Raising a lower bound with cutting planes, one fixed square at a time: 3 electrons in 6 orbitals of BeN at 1.23 Å

BeN, with its nuclei 1.23 Å apart along z. We keep 3 electrons in 6 localized ROHF/cc-pVDZ orbitals of the doublet, and freeze the other 8. Filled in the mean field: 1 = σ(Be–N). Half filled: 2 = πy(Be–N). Empty: 3 = πy*(Be–N), 4 = πx*(Be–N), 5 = sp(Be), 6 = σ*(Be–N).

Let a_p and b_p remove an up and a down electron from orbital p, and E_pq = a_p†a_q + b_p†b_q. Then H = Σ h_pq E_pq + ½ Σ (pq|rs) (E_pq E_rs − δ_qr E_ps) is defined by these rounded integrals, with h_pq = h_qp and (pq|rs) = (qp|rs) = (rs|pq). Any others are set to zero. That can drop small repulsion integrals, apart from their mean field, which we add to h. With that and the rounding, this H is only a model of the active space. Energies are in millihartree.
h11 = −2222, h22 = −1492, h33 = −902, h44 = −996, h55 = −860, h66 = −688, h15 = 86, h16 = 225, h23 = 224, h56 = −136
(11|11) = 726, (11|22) = 588, (11|33) = 431, (11|44) = 459, (11|55) = 294, (11|66) = 466, (22|22) = 550, (22|33) = 409, (22|44) = 404, (22|55) = 274, (22|66) = 409, (33|33) = 380, (33|44) = 356, (33|55) = 326, (33|66) = 343, (44|44) = 400, (44|55) = 319, (44|66) = 355, (55|55) = 425, (55|66) = 282, (66|66) = 357
(12|12) = 107, (13|13) = 27, (14|14) = 35, (15|15) = 10, (16|16) = 76, (23|23) = 101, (24|24) = 12, (25|25) = 7, (26|26) = 30, (34|34) = 16, (35|35) = 42, (36|36) = 33, (45|45) = 38, (46|46) = 32, (56|56) = 18
(11|15) = −55, (11|16) = −136, (11|23) = −130, (11|56) = 40, (22|15) = −30, (22|16) = −93, (22|23) = −122, (22|56) = 30, (33|15) = −12, (33|16) = −41, (33|23) = −35, (33|56) = 12, (44|15) = −15, (44|16) = −55, (44|23) = −52, (44|56) = 14, (55|16) = 4, (55|23) = 36, (55|56) = −30, (66|15) = −22, (66|16) = −56, (66|23) = −50, (66|56) = 20
(12|13) = −35, (12|25) = 2, (12|26) = −7, (12|35) = 19, (12|36) = 48, (13|25) = 5, (13|26) = 21, (13|35) = 7, (13|36) = −9, (14|45) = 5, (14|46) = −15, (15|16) = 19, (15|23) = 13, (15|56) = −4, (16|23) = 68, (16|56) = −10, (23|56) = −10, (24|34) = −2, (25|26) = 7, (25|35) = 15, (25|36) = 6, (26|35) = 13, (26|36) = 6, (35|36) = 19, (45|46) = 17

E₀ is the lowest energy of this finite-basis H for 3 electrons with total spin 1/2. ⟨H⟩ is linear in the moments γ_pq = ⟨E_pq⟩ and Γ(pq|rs) = ⟨E_pq E_rs⟩ − δ_qr γ_ps, the spin-free one- and two-electron reduced density matrices (RDMs). As H is real, we can take the state to be real, with γ_pq = γ_qp and Γ(pq|rs) = Γ(rs|pq) = Γ(qp|sr). Minimizing ⟨H⟩ over all values of the moments that meet a chosen set of necessary conditions is a semidefinite program, and gives a lower bound (the variational 2-RDM method, or bootstrap).

Our operators are the excitations E_pq, the triplet excitations M_pq = √6 b_p†a_q, the singlet pairs S_pq = b_q a_p + b_p a_q, the triplet pairs T_pq = √6 a_q a_p, the hole pairs S† and T†, and c_p = √2 a_p and c†. The square roots only clear fractions. Averaging a state over all directions of its spin leaves γ and Γ unchanged, so we always do so, for trial states too. Then γ and Γ determine the averages of our operators' products, through ⟨a_p†a_q⟩ = γ_pq/2, ⟨a_p†b_r†b_s a_q⟩ = [2Γ(pq|rs) + Γ(ps|rq)]/6 and ⟨a_p†a_r†a_s a_q⟩ = [Γ(pq|rs) − Γ(ps|rq)]/6, and the same with a and b exchanged.

The N-representability conditions that we impose are:
- Sum rules, two for the number of electrons and one for the total spin: Σ γ_pp = 3, Σ_r Γ(pq|rr) = 2γ_pq and Σ Γ(pq|qp) = 0.
- The square O†O has ⟨O†O⟩ ≥ 0 for every real combination O of the operators in a chosen basis, so that their moment matrix ⟨A†B⟩ is positive semidefinite. It has a block for each type of operator, and the constant 1 counts as type E. Complete blocks give the P (S, T), Q (S†, T†) and G (E, M) conditions.

For a cubic operator O, the three-body terms cancel in the anticommutator {O†, O} = O†O + OO†, which we take as its square. So ⟨{O†, O}⟩ ≥ 0 is one more condition on the same moments (Erdahl). Cubic operators in the basis get blocks of their own, with entries ⟨{A†, B}⟩. The blocks Ec and Ma hold the products E_pq c_r (spin 1/2) and M_pq a_r (spin 3/2), and if complete they give the T2 condition. Sc and Ta hold S_pq c_r (spin 1/2) and T_pq a_r (spin 3/2), and give T1. Not all are independent, as S_pq c_r + S_qr c_p + S_rp c_q = 0.

This H is small enough to diagonalize, so we do that first. To make a trial state, we take the main kets of the exact lowest state, and optimize and round their amplitudes. This trial state, which we don't normalize, gives an upper bound. In its kets, pq creates the singlet pair a_p†b_q† + a_q†b_p†, pp creates a_p†b_p†, and a lone p creates a_p†.
ψ = 1000|11 2⟩ − 31|66 2⟩ − 29|16 3⟩ − 26|22 3⟩ + 19|11 3⟩ − 18|44 2⟩ − 16|33 2⟩ + 15|36 1⟩ − 11|56 2⟩ − 9|15 3⟩ − 7|26 1⟩ − 6|55 2⟩ + 5|35 1⟩ + 4|15 2⟩ + 4|66 3⟩
Its energy is U ≈ −4150.861, and its correlation energy, counted from its first ket, is 9.9. The orbitals hold 1.99, 1.00, 0.00, 0.00, 0.00 and 0.01 electrons. By the gap we mean U minus the lower bound, and by a gain or loss a rise or fall of the lower bound. We also use E₀ to judge our progress and decide when to stop.

We start with every linear and quadratic operator in the basis. The bound is then −4152.215.

Instead of enlarging the basis, we now add cutting planes: single conditions ⟨{O†, O}⟩ ≥ 0, in which O has up to 4 terms with fixed coefficients. The most violated cut on a few operators is the lowest eigenvector of their moment matrix at the minimizer. We also try 1 − θ times that matrix plus θ times the trial state's, which favours an O that nearly annihilates ψ. The eigenvectors are scaled and rounded to integers.

If the square averages to −v at the minimizer and to s in ψ, then moving the minimizer a fraction v/(v + s) of the way to ψ satisfies the cut. So its gain has the ceiling gap × v/(v + s). At each step we search the cubic operators for small sets that give a violated cut, and shortlist up to ten by cheap estimates that use ψ. We make their cuts for θ = 0, 0.5, 0.8 and 0.95, and discard any that the minimizer satisfies. We try the rest by solving again, and keep the best. Those that we show or work through are picked afterwards: the winner, and a random sample that favours cuts from the same set. Choices are made before rounding, and ties or very near ties are broken arbitrarily. Gains, losses and computed bounds follow from the rounded gaps, so a very small gain or loss shows as zero. Moments, matrix entries, weights and other diagnostics are each rounded from unrounded values, so they can disagree in the last digits, or show as zero when small. Numbers are computed in floating point unless they are called proved. Proved bounds are rounded outwards, and the windows between them come from the printed numbers, as do percentages. By the minimizer we mean the optimal moments, taken near their analytic centre if they aren't unique.

Step 1. The gap is 1.354. We try 16 cuts, and show 6.
The minimizer has Γ(13|26) = −0.005 (0.014 in ψ; coefficient 42 in ⟨H⟩, counting every term with this moment) and Γ(12|26) = 0.019 (0.007 in ψ; coefficient −14 in ⟨H⟩). For A = M11a6, B = M21a2 and C = M31a2,
⟨{A†, A}⟩ = 3γ11 − 3Γ(11|11) − Γ(11|66) − 2Γ(16|61) = −0.00082
⟨{A†, B}⟩ = −2Γ(12|26) − Γ(16|22) = −0.0445, ⟨{B†, B}⟩ = 3γ22 − Γ(11|22) − 2Γ(12|21) − 3Γ(22|22) = 2.99
⟨{A†, C}⟩ = −2Γ(13|26) − Γ(16|23) = 0.085, ⟨{B†, C}⟩ = 3γ23 − 2Γ(11|23) − Γ(12|31) − 3Γ(22|23) = −0.01, ⟨{C†, C}⟩ = 3γ33 + Γ(11|22) − 2Γ(11|33) − Γ(12|21) − Γ(13|31) − 2Γ(22|33) − Γ(23|32) = 2.99
In ψ, these entries are 0.00263; −0.0215, 2.99; 0.045, 0.00, 2.99.
θ | O | ⟨{O†, O}⟩ | in ψ | ceiling | gain
0 | 40A + B − C | −5.7 | 4.9 | 0.73 | 0.177
0.5 | 40A − C | −5.1 | 3.6 | 0.79 | 0.164
0.95 | 3 M63a6 − 2 M11a3 + M53a6 | −0.020 | 0.016 | 0.75 | 0.055
0.8 | 39 M11a6 + 13 M11a5 − M31a2 | −7.1 | 2.2 | 1.03 | 0.281
0.8 | 3 M11a6 − M33a6 | −0.020 | 0.016 | 0.75 | 0.087
0 | 17 S22c1 − 13 S11c6 + 2 S23c6 − S36c2 | −3.7 | 2.4 | 0.82 | 0.127
We keep the square of 39 M11a6 + 13 M11a5 − M31a2.

The dual solution is a certificate: it writes ⟨H⟩ as the bound plus nonnegative terms, such as weighted squares. A term's slack is its value in ψ, so the slacks add up to the gap and show where the bound, or ψ, falls short. In a tight certificate, an operator's square can therefore have a large weight only if the operator nearly annihilates ψ. A certificate's split into squares isn't unique, so squares that we quote in different places can come from different splits.

Step 2. The gap is 1.073. We try 14 cuts, and show 7.
The minimizer has Γ(12|62) = −0.0001 (0.0019 in ψ; coefficient −14 in ⟨H⟩) and Γ(12|13) = 0.032 (0.026 in ψ; coefficient −70 in ⟨H⟩). For A = S22c1, B = S11c6, C = S23c6 and D = S36c2,
⟨{A†, A}⟩ = 8 − 4γ11 − 8γ22 + 4Γ(11|22) + 4Γ(22|22) = 0.01562
⟨{A†, B}⟩ = −4Γ(12|62) = 0.0003, ⟨{B†, B}⟩ = 8 − 8γ11 − 4γ66 + 4Γ(11|11) + 4Γ(11|66) = 0.0125
⟨{A†, C}⟩ = 2Γ(16|23) = −0.1507, ⟨{B†, C}⟩ = 4Γ(12|13) = 0.1295, ⟨{C†, C}⟩ = 4 − 2γ22 − 2γ33 − 2γ66 + 2Γ(22|33) + Γ(22|66) + 2Γ(23|32) + Γ(33|66) = 1.994
⟨{A†, D}⟩ = −2Γ(13|26) − 2Γ(16|23) = 0.1523, ⟨{B†, D}⟩ = −2Γ(12|13) = −0.065, ⟨{C†, D}⟩ = −2 + γ22 + γ33 + γ66 − Γ(22|33) − Γ(23|32) + Γ(26|62) − Γ(33|66) − Γ(36|63) = −1.002, ⟨{D†, D}⟩ = 4 − 2γ22 − 2γ33 − 2γ66 + Γ(22|33) + Γ(22|66) + 2Γ(33|66) + 2Γ(36|63) = 2.00
In ψ, these entries are 0.01326; −0.00754, 0.0112; −0.145, 0.105, 1.99; 0.117, −0.052, −1.00, 2.00.
θ | O | ⟨{O†, O}⟩ | in ψ | ceiling | gain
0 | 17A − 14B + 2C − D | −3.7 | 2.4 | 0.65 | 0.101
0.5 | 20A − 14B + 2C − D | −4.7 | 2.1 | 0.74 | 0.121
0.8 | 25A − 10B + 2C − D | −4.3 | 1.5 | 0.80 | 0.087
0.95 | 30A − 4B + 2C − D | −1.6 | 1.4 | 0.57 | 0.012
0.95 | 5 M63a6 − 3 M11a3 − M62a6 | −0.039 | 0.038 | 0.54 | 0.042
0.5 | 3 M63a6 − 2 M11a3 + M63a5 | −0.018 | 0.0067 | 0.78 | 0.050
0.5 | 8 S22c1 − 7 S11c6 + S23c6 | −0.65 | 0.45 | 0.63 | 0.077
We keep the square of 20 S22c1 − 14 S11c6 + 2 S23c6 − S36c2. To see why S22c1 and S23c6 go together, note that (S22c1)†|16 3⟩ = 2 (S23c6)†|11 2⟩. These kets have amplitudes −29 and 1000 in ψ, so they cancel in the adjoint of S22c1 + 0.058 S23c6. Its square averages to 0.0031 in ψ, against 0.013 for S22c1 alone.

Step 3. The gap is 0.952. We try 12 cuts, and show 5.
Terms with most slack, taking at most one from each block: the square of E12 + 0.35 E63 − 0.14 E25 + 0.14 E53 + … with weight 140 has 0.23; the square of S26 + 0.96 S13 + 0.28 S25 + 0.25 S35 + … with weight 51 has 0.14; the square of M11a6 + 0.33 M11a5 − 0.03 M31a2 with weight 75 has 0.11.
The minimizer has Γ(36|63) = 0.0013 (0.0005 in ψ; coefficient 33 in ⟨H⟩) and Γ(33|66) = 0.0037 (0.0030 in ψ). For A = M63a6, B = M11a3 and C = M63a5,
⟨{A†, A}⟩ = 3γ66 − Γ(33|66) − 2Γ(36|63) − 3Γ(66|66) = 0.0041
⟨{A†, B}⟩ = Γ(11|66) + 2Γ(16|61) = 0.0072, ⟨{B†, B}⟩ = 3γ11 − 3Γ(11|11) − Γ(11|33) − 2Γ(13|31) = 0.0127
⟨{A†, C}⟩ = Γ(33|56) − Γ(35|63) − 3Γ(56|66) = −0.0016, ⟨{B†, C}⟩ = Γ(11|56) + 2Γ(15|61) = 0.0026, ⟨{C†, C}⟩ = 3γ66 + Γ(33|55) − 2Γ(33|66) − Γ(35|53) − Γ(36|63) − 2Γ(55|66) − Γ(56|65) = 0.008
In ψ, these entries are 0.00603; 0.0076, 0.0131; −0.00126, 0.0025, 0.0088.
θ | O | ⟨{O†, O}⟩ | in ψ | ceiling | gain
0 | 3A − 2B + C | −0.011 | 0.0067 | 0.59 | 0.025
0 | 3 M63a6 − 2 M11a3 + M53a6 + M63a5 | −0.017 | 0.0053 | 0.73 | 0.038
0.8 | 6 M63a6 − 4 M11a3 + 2 M63a5 − M62a6 | −0.062 | 0.022 | 0.70 | 0.044
0.5 | 8 M61a6 + 3 M31a3 + 3 M61a5 − M21a3 | −0.056 | 0.057 | 0.47 | 0.020
0.5 | 40 S11c6 − 26 S22c1 − 4 S23c6 + S44c6 | −2.5 | 7.4 | 0.240 | 0.017
We keep the square of 6 M63a6 − 4 M11a3 + 2 M63a5 − M62a6. Since M63a5 takes an electron from the nearly empty sp(Be), and its adjoint takes an electron from the nearly empty σ*(Be–N), both nearly annihilate ψ, and its square averages to only 0.0088 there.

Step 4. The gap is 0.908. We try 11 cuts, and show 4.
Slack in each block or other part of the certificate, leaving out any that rounds to zero: E 0.35, M 0.04, S 0.20, S† 0.06, T 0.06, cuts 0.20.
The minimizer has Γ(34|43) = −0.00023 (0.00000 in ψ; coefficient 16 in ⟨H⟩) and Γ(44|44) = 0.00087 (0.00064 in ψ). For A = E43c4 and B = E44c3,
⟨{A†, A}⟩ = 2γ44 + Γ(33|44) + 2Γ(34|43) − Γ(44|44) = 0.00071
⟨{A†, B}⟩ = −γ44 − Γ(44|44) = −0.001756, ⟨{B†, B}⟩ = 2γ44 + 2Γ(44|44) = 0.00351
In ψ, these entries are 0.000644; −0.001288, 0.002576.
θ | O | ⟨{O†, O}⟩ | in ψ | ceiling | gain
0 | 2A + B | −0.00067 | 0 | 0.91 | 0.002
0.95 | 2 E42c4 + E44c2 | −0.0017 | 0 | 0.91 | 0.007
0.8 | 33 M31a6 + 14 M61a3 + 9 M31a5 + M12a6 | −1.7 | 0.76 | 0.63 | 0.025
0 | 10 S11c6 − 7 S22c1 + 4 S22c6 − S23c6 | −0.18 | 0.88 | 0.154 | 0.012
We keep the square of 33 M31a6 + 14 M61a3 + 9 M31a5 + M12a6. Since M31a5 takes an electron from the nearly empty sp(Be), and its adjoint takes an electron from the nearly empty πy*(Be–N), both nearly annihilate ψ, and its square averages to only 0.0094 there.

Step 5. The gap is 0.883. We try 6 cuts, and show 3.
The minimizer has Γ(34|43) = −0.00030 (0.00000 in ψ; coefficient 16 in ⟨H⟩) and Γ(44|44) = 0.00089 (0.00064 in ψ). For A = E43c4 and B = E44c3,
⟨{A†, A}⟩ = 2γ44 + Γ(33|44) + 2Γ(34|43) − Γ(44|44) = 0.000698
⟨{A†, B}⟩ = −γ44 − Γ(44|44) = −0.00180, ⟨{B†, B}⟩ = 2γ44 + 2Γ(44|44) = 0.0036
In ψ, these entries are 0.00064; −0.00129, 0.0026.
θ | O | ⟨{O†, O}⟩ | in ψ | ceiling | gain
0 | 2A + B | −0.00081 | 0 | 0.88 | 0.003
0 | 8 M11a6 + 3 M11a5 − 3 M33a6 + 2 M32a6 | −0.030 | 0.080 | 0.241 | 0.011
0 | 9 S11c6 − 8 S22c1 + 3 S22c6 − S23c6 | −0.15 | 0.70 | 0.156 | 0.014
We keep the square of 9 S11c6 − 8 S22c1 + 3 S22c6 − S23c6. Note that (S11c6)†|22 3⟩ = −2 (S23c6)†|11 2⟩. These kets have amplitudes −26 and 1000 in ψ, so they cancel in the adjoint of S11c6 − 0.052 S23c6. Its square averages to 0.0057 in ψ, against 0.011 for S11c6 alone.

Step 6. The gap is 0.869. We try 5 cuts.
For A = M11a6, B = M11a5, C = M33a6 and D = M32a6,
⟨{A†, A}⟩ = 3γ11 − 3Γ(11|11) − Γ(11|66) − 2Γ(16|61) = 0.00217
⟨{A†, B}⟩ = −Γ(11|56) − 2Γ(15|61) = −0.00294, ⟨{B†, B}⟩ = 3γ11 − 3Γ(11|11) − Γ(11|55) − 2Γ(15|51) = 0.0082
⟨{A†, C}⟩ = −Γ(11|33) − 2Γ(13|31) = 0.00285, ⟨{B†, C}⟩ = 0, ⟨{C†, C}⟩ = 3γ33 − 3Γ(33|33) − Γ(33|66) − 2Γ(36|63) = 0.0077
⟨{A†, D}⟩ = −Γ(11|23) − 2Γ(12|31) = −0.00164, ⟨{B†, D}⟩ = 0, ⟨{C†, D}⟩ = −3Γ(23|33) + Γ(23|66) − Γ(26|63) = 0.0020, ⟨{D†, D}⟩ = 3γ33 − 2Γ(22|33) + Γ(22|66) − Γ(23|32) − Γ(26|62) − 2Γ(33|66) − Γ(36|63) = 0.0102
In ψ, these entries are 0.00263; −0.002474, 0.0094; 0.00286, 0, 0.00905; −0.000665, 0, 0.00087, 0.00847.
θ | O | ⟨{O†, O}⟩ | in ψ | ceiling | gain
0 | 8A + 3B − 3C + 2D | −0.032 | 0.080 | 0.248 | 0.012
0.5 | 6A + 2B − 2C + D | −0.015 | 0.037 | 0.251 | 0.011
0 | 2 E42c4 + E44c2 | −0.0014 | 0 | 0.87 | 0.004
0.5 | 2 E43c4 + E44c3 | −0.00073 | 0 | 0.87 | 0.002
0 | 28 S22c1 − 24 S11c6 + 3 S23c6 − S36c2 | −0.34 | 4.4 | 0.062 | 0.001
We keep the square of 8 M11a6 + 3 M11a5 − 3 M33a6 + 2 M32a6.

With 6 cuts, the bound is −4151.718 and the gap is 0.857. We stop here, because our limited search finds no candidate that gains much, though a wider one might. These are the cuts' weights in the final certificate, and what each is now worth:
step | gain when added | weight now | loss if removed now
1 | 0.281 | 0.013 | 0.003
2 | 0.121 | 0 | 0.000
3 | 0.044 | 1.5 | 0.067
4 | 0.025 | 0.040 | 0.035
5 | 0.014 | 0.16 | 0.015
6 | 0.012 | 0.70 | 0.012
Putting the cuts' terms into the basis instead (18 more operators), so that the solver can choose the coefficients, leaves a gap of 0.774.

For comparison, we can always take the most violated cut that we find, with θ = 0. To offset the factors √6, we divide the violations in blocks Ma and Ta by 1.5 before comparing them. That gives these cuts and gaps: 17 S22c1 − 13 S11c6 + 2 S23c6 − S36c2 → 1.227; 26 M11a6 + 10 M11a5 − M31a2 → 1.024; 40 S11c6 − 32 S22c1 − 5 S23c6 + S44c6 → 0.979; 3 E12c2 + 2 E11c1 − 2 E22c1 − E32c6 → 0.971; 4 M63a6 − 3 M11a3 + 2 M63a5 + M53a6 → 0.926; 39 M11a6 + 13 M11a5 − 12 M33a6 + M21a2 → 0.884. After as many cuts, the search above had 0.857.

Completing every cubic block would leave a gap of 0.042.

The sum-of-squares certificate for the conditions that we chose, rounded to rational numbers and verified in exact arithmetic, proves E₀ ≥ −4151.718.

With the trial state, we have proved −4151.718 ≤ E₀ ≤ −4150.860, a window of 0.858, or 8.7% of ψ's correlation energy. Our earlier diagonalization gave E₀ ≈ −4150.888, so the lower bound is off by 0.830 and the upper by 0.028.